The magnetization curve of the spin-½ Heisenberg two-leg ladder

Each cell n ∈ ℤ has spins aₙ and bₙ of length ½ (ħ = 1), and

H = H₀ − h Sᶻ_total, with H₀ = Σₙ [−aₙ·aₙ₊₁ − bₙ·bₙ₊₁ + 0.5 aₙ·bₙ].

Bound M, the ground state's Sᶻ per cell, for h ≥ 0.

Bounds on energies, M and h are rounded outwards (lower ones down, upper ones up). Widths come from the printed bounds.

Let e(h) be the ground-state energy per cell. At h = 0.2, the translates of

K = −0.5 a₁·a₂ − 0.5 a₂·a₃ − 0.5 b₁·b₂ − 0.5 b₂·b₃ + 0.1 a₁·b₁ + 0.3 a₂·b₂ + 0.1 a₃·b₃ − 0.05 aᶻ₁ − 0.1 aᶻ₂ − 0.05 aᶻ₃ − 0.05 bᶻ₁ − 0.1 bᶻ₂ − 0.05 bᶻ₃

add up to H. The lowest sectors of K begin at −0.610 for total Sᶻ = −1 (15 states), −0.737 for 0 (20), −0.735 for 1 (15) and −0.682 for 2 (6). So e(0.2) ≥ −0.737.

Below, L ≤ e comes in the same way from clusters of up to eleven spins, with optimized weights. These are separate certificates, which are not printed, and L(0.2) = −0.7207 improves on the bound from K. A matrix-product state with ⟨H₀⟩ ≤ ε and magnetization m (both rounded safely) gives e ≤ U = ε − hm, rounded up. Reversing all spins shows that M ≥ 0 for h > 0. A ground state at h is a trial state at h′, so (h′ − h)M ≤ U(h) − L(h′), and the best h′ on each side gives the last column. A cluster certificate proves M = 1 for h > 0.501.

h | ε | m | U | L | proved M
0 | −0.6965 | 0 | −0.6965 | −0.707 | within ±0.12
0.05 | −0.6965 | 0 | −0.6965 | −0.708 | 0 to 0.17
0.1 | −0.6915 | 0.0639 | −0.6978 | −0.71 | 0 to 0.23
0.15 | −0.6825 | 0.1354 | −0.7028 | −0.714 | 0 to 0.31
0.2 | −0.6683 | 0.2166 | −0.7116 | −0.7207 | 0.02 to 0.38
0.25 | −0.6478 | 0.3077 | −0.7247 | −0.7336 | 0.10 to 0.48
0.3 | −0.6198 | 0.4092 | −0.7425 | −0.7496 | 0.21 to 0.58
0.35 | −0.5831 | 0.522 | −0.7658 | −0.7721 | 0.32 to 0.69
0.4 | −0.5357 | 0.6483 | −0.795 | −0.8004 | 0.45 to 0.79
0.45 | −0.4741 | 0.7929 | −0.8309 | −0.8341 | 0.61 to 0.89
0.5 | −0.37499 | 1 | −0.87499 | −0.87501 | 0.81 to 1
0.55 | −0.375 | 1 | −0.925 | −0.925 | 1

The trial states stay at m ≈ 0 from h = 0 to 0.05, but with U − L up to 0.0115 there, M is held only loosely. The trial state at h = 0 has, averaged over n, ⟨aₙ·aₙ₊₁⟩ = 0.225, ⟨bₙ·bₙ₊₁⟩ = 0.225 and ⟨aₙ·bₙ⟩ = −0.495.

At h = 0.05, the rows 0 and 0.2 give (−0.707 + 0.6965)/0.05 ≤ M ≤ (−0.6965 + 0.7207)/0.15. That interval depends on the cluster (a run of sites in the order a₁, b₁, a₂, …) as follows.

best of up to three clusters of each length, by the sum of both L | L(0) | L(0.2) | M(0.05) | width, as a part of saturation | time
a₁…b₂ | −0.771 | −0.771 | 0 to 0.50 | 50% | 0.03 s
a₁…a₃ | −0.736 | −0.753 | 0 to 0.38 | 38% | 0.06 s
a₁…b₃ | −0.736 | −0.737 | 0 to 0.27 | 27% | 0.04 s
a₁…a₄ | −0.72 | −0.735 | 0 to 0.26 | 26% | 0.1 s
a₁…b₄ | −0.72 | −0.729 | 0 to 0.22 | 22% | 0.6 s
a₁…a₅ | −0.712 | −0.725 | 0 to 0.19 | 19% | 1 s
a₁…b₅ | −0.712 | −0.724 | 0 to 0.19 | 19% | 3 s
first table (up to 11 spins) | −0.707 | −0.7207 | 0 to 0.17 | 17% | 8 s

The rounded table can't prove an exactly flat plateau, but it limits how wide one can be. A state of magnetization M has ⟨H₀⟩ ≥ L + hM for every row of the first table. To be a ground state it must lie at or below every trial energy, which is possible only between the fields listed here for chosen values of M.

M | ⟨H₀⟩ ≥ | lowest h | highest h
0 | −0.707 | 0 | (−0.6683 + 0.707)/0.2166 ≤ 0.18
1/2 | −0.5971 | (−0.5971 + 0.6478)/(0.5 − 0.3077) ≥ 0.26 | (−0.5357 + 0.5971)/(0.6483 − 0.5) ≤ 0.42